Effective mass along ∇y from the ground state's density, in a rectangular lattice with plane group p2gg

In the infinite continuum, H = −∇² + (∇²√ρ)/√ρ has ground state √ρ, where

ρ = 1 + 0.3 C₁ − 0.9 C₂
C₁ = cos x cos y
C₂ = sin x sin 2y

The coordinates are the phases of the reciprocal basis vectors, in which ∇² = ∂x² + 0.5∂y². For small k along ∇y the lowest band is φ|k|². Bound φ = m/m*, which is also a mean-field condensate's superfluid fraction at this density.

Bounds are rounded outwards (lower ones down, upper ones up). Percentages come from the printed numbers.

For periodic u, the state √ρ exp(iκ(y + u)) has energy κ²J, where J = ⟨ρ|∇(y + u)|²⟩ is a mean over the cell. The best u is exact to order κ², so φ = min J/0.5. Subdividing the cell proves 0.07 ≤ ρ ≤ 1.93, so φ ≥ 0.07. By Cauchy–Schwarz, any conserved current also gives a lower bound. A uniform one gives φ ≥ 1/⟨1/ρ⟩ ≥ 0.64, and straight streamlines (Leggett) the mean of each line's harmonic mean, φ ≥ 0.69. At fixed y, ρ averages to 1, so no u(y) improves on φ ≤ 1.

Any u has a residual r = ∇·ρ∇(y + u), and correcting it would lower J by exactly ⟨r (−∇·ρ∇)⁻¹ r⟩. Replacing ρ there by its extremes puts the minimum between J − R/0.07 and J − R/1.93, where R = ⟨r (−∇²)⁻¹ r⟩. These eight waves are needed, with −∇²f = tf:

wave | t | mean square
f₁ = cos x sin y | 1.5 | 1/4
f₂ = sin x cos 2y | 3 | 1/4
f₃ = sin 2y | 2 | 1/2
f₄ = sin 2x cos y | 4.5 | 1/4
f₅ = cos 2x sin 2y | 6 | 1/4
f₆ = sin 4y | 8 | 1/2
f₇ = sin 2x cos 3y | 8.5 | 1/4
f₈ = cos 2x sin 4y | 12 | 1/4

∇y·∇C₁ = −0.5 f₁ and ∇y·∇C₂ = f₂. So u = 0 has r = −0.15 f₁ − 0.9 f₂ and R = 0.15²×(1/4)/1.5 + 0.9²×(1/4)/3 ≈ 0.07125, giving −1.04 ≤ φ ≤ 0.93, which gains nothing from below. Next vary u in f₁ and f₂.

−∇·(C₁∇f₁) = (1/4) f₃ + (3/4) f₅
−∇·(C₂∇f₁) = (3/8) f₄ − (7/8) f₇
−∇·(C₁∇f₂) = (3/4) f₄ + (5/4) f₇
−∇·(C₂∇f₂) = f₆ − (3/2) f₈

With coefficients c₁ and c₂, J = 0.5 + 0.075 c₁ + 0.45 c₂ + 0.375 c₁² + 0.75 c₂². Near its minimum, u = −0.1 f₁ − 0.3 f₂ has J ≈ 0.429 and
r = 0.0075 f₃ + 0.03375 f₄ + 0.0225 f₅ − 0.27 f₆ + 0.19125 f₇ + 0.405 f₈.
Then R ≈ 0.00915 (its largest parts being 50% from f₆, 37% from f₈ and 12% from f₇), so 0.59 ≤ φ ≤ 0.85. The best u has the symmetry of ∇y·∇ρ, and all such waves up to a cutoff give:

symmetrized waves in u | J/0.5 ≤ | φ ≥ | φ ≤ | width/(1 − φ) | time
4 with t ≤ 3 | 0.86 | 0.59 | 0.85 | 151% | 1 ms
9 with t ≤ 8.5 | 0.85 | 0.70 | 0.84 | 81% | 0.9 ms
21 with t ≤ 18 | 0.836 | 0.779 | 0.834 | 32% | 0.9 ms
47 with t ≤ 41.5 | 0.8292 | 0.8228 | 0.8290 | 3.6% | 1 ms
104 with t ≤ 93.5 | 0.82829 | 0.82748 | 0.82826 | 0.45% | 2 ms
230 with t ≤ 205.5 | 0.828154 | 0.828119 | 0.828153 | 0.020% | 4 ms
461 with t ≤ 413.5 | 0.82814748 | 0.82814658 | 0.82814745 | 0.00051% | 12 ms

So 1.2075144 ≤ m*/m ≤ 1.2075158. Second order in ρ − 1 gives 1 − 0.07125/0.5, which is provably too high, by about 17% of 1 − φ. Along ∇x, φ lies in [0.902, 0.903], so that direction is lighter.

Changing the modulation gives:

ρ | second order | certified φ
1 + 0.15 C₁ − 0.45 C₂ | 0.964 | [0.963, 0.964]
1 − 0.9 C₂ | 0.865 | [0.840, 0.841]
1 + 0.3 C₁ | 0.993 | [0.992, 0.993]